A waveguide of width 4 with three bulges

x | 0 | 3 | 5 | 9 | 10 | 16 | 17 | 19 | 25 | 28 | 30 | 32 | 33
ceiling | 4 | 1 | 1 | 5 | 2 | 1 | 3 | −2 | −2 | −2 | −1 | −5 | −6
floor | 0 | −1 | −2 | −1 | −2 | −2 | −3 | −5 | −5 | −6 | −6 | −8 | −10

Two hard walls run straight between these heights, and level beyond them. Bound the eigenvalues λₙ of −∇² below the continuum.

Bounds are rounded outwards (lower ones down, upper ones up), and all levels with the potential V are rounded down.

The continuum's edge is π²/16 = 0.6168503. A cross-section of width w costs at least V = π²/w², so the lowest level of −f″ + Vf is a lower bound. Trial states f(x) times the local transverse ground state instead see W = V + (π²(a² + ab + b²)/3 + (a − b)²/4)/w², where a and b are the floor's and ceiling's slopes. So every level of −f″ + Wf is an upper bound (Born–Huang).

x | w | a, b | Ww²
0 to 3 | 4 to 2 | −1/3, −1 | 40π²/27 + 1/9 = 14.73
3 to 5 | 2 to 3 | −1/2, 0 | 13π²/12 + 1/16 = 10.75
5 to 9 | 3 to 6 | 1/4, 1 | 23π²/16 + 9/64 = 14.33
9 to 10 | 6 to 4 | −1, −3 | 16π²/3 + 1 = 53.64
10 to 16 | 4 to 3 | 0, −1/6 | 109π²/108 + 1/144 = 9.968
16 to 17 | 3 to 6 | −1, 2 | 2π² + 9/4 = 21.99
17 to 19 | 6 to 3 | −1, −5/2 | 17π²/4 + 9/16 = 42.51
19 to 25 | 3 | 0, 0 | π² = 9.870
25 to 28 | 3 to 4 | −1/3, 0 | 28π²/27 + 1/36 = 10.26
28 to 30 | 4 to 5 | 0, 1/2 | 13π²/12 + 1/16 = 10.75
30 to 32 | 5 to 3 | −1, −2 | 10π²/3 + 1/4 = 33.15
32 to 33 | 3 to 4 | −2, −1 | 10π²/3 + 1/4 = 33.15

At the energy edge − κ², the solution that decays on the left starts with f′/f = κ. By Sturm, a level lies lower exactly if f has a node or ends with f′/f < −κ. In unit steps, integrate with each step's least V at κ = 0.34, and with its largest W at κ = 0. The integration carries unrounded values.

to x | w there | least V | f′/f | largest W | f′/f
1 | 10/3 | 0.617 | 0.340 | 1.326 | 0.578
2 | 8/3 | 0.888 | 0.525 | 2.072 | 1.132
3 | 2 | 1.388 | 0.864 | 3.683 | 1.729
4 | 5/2 | 1.579 | 1.015 | 2.689 | 1.454
5 | 3 | 1.097 | 0.818 | 1.721 | 1.093
6 | 15/4 | 0.702 | 0.569 | 1.592 | 1.001
7 | 9/2 | 0.487 | 0.353 | 1.019 | 0.720
8 | 21/4 | 0.358 | 0.148 | 0.708 | 0.475
9 | 6 | 0.274 | −0.085 | 0.520 | 0.252
10 | 4 | 0.274 | −0.364 | 3.352 | 1.567
11 | 23/6 | 0.617 | −0.389 | 0.678 | 0.642
12 | 11/3 | 0.672 | −0.360 | 0.741 | 0.471
13 | 7/2 | 0.734 | −0.215 | 0.814 | 0.455
14 | 10/3 | 0.806 | 0.077 | 0.897 | 0.502
15 | 19/6 | 0.888 | 0.394 | 0.994 | 0.579
16 | 3 | 0.984 | 0.605 | 1.108 | 0.669
17 | 6 | 0.274 | 0.217 | 2.443 | 1.292
18 | 9/2 | 0.274 | −0.023 | 2.099 | 1.224
19 | 3 | 0.487 | −0.038 | 4.723 | 2.009
20 | 3 | 1.097 | 0.477 | 1.097 | 0.885
21 | 3 | 1.097 | 0.698 | 1.097 | 0.736
22 | 3 | 1.097 | 0.755 | 1.097 | 0.703
23 | 3 | 1.097 | 0.768 | 1.097 | 0.695
24 | 3 | 1.097 | 0.771 | 1.097 | 0.693
25 | 3 | 1.097 | 0.771 | 1.097 | 0.693
26 | 10/3 | 0.888 | 0.662 | 1.140 | 0.716
27 | 11/3 | 0.734 | 0.544 | 0.924 | 0.603
28 | 4 | 0.617 | 0.430 | 0.763 | 0.471
29 | 9/2 | 0.487 | 0.291 | 0.672 | 0.359
30 | 5 | 0.395 | 0.138 | 0.531 | 0.198
31 | 4 | 0.395 | 0.024 | 2.072 | 1.060
32 | 3 | 0.617 | 0.133 | 3.683 | 1.725
33 | 4 | 0.617 | 0.216 | 3.683 | 1.750

The first ends above −0.34 with no node, so no level is below 0.5012. The second fails to show binding. These and finer steps give these levels, where with V only the first is a bound:

step | levels with V | with W
1 | 0.5058, 0.5772 | unbound
1/4 | 0.5526 | unbound
1/32 | 0.5692 | unbound

Neumann cuts at x = 0 and 33 leave level 1 at or above 0.7453, so no level lies below the edge. The stepped V also has one spurious level.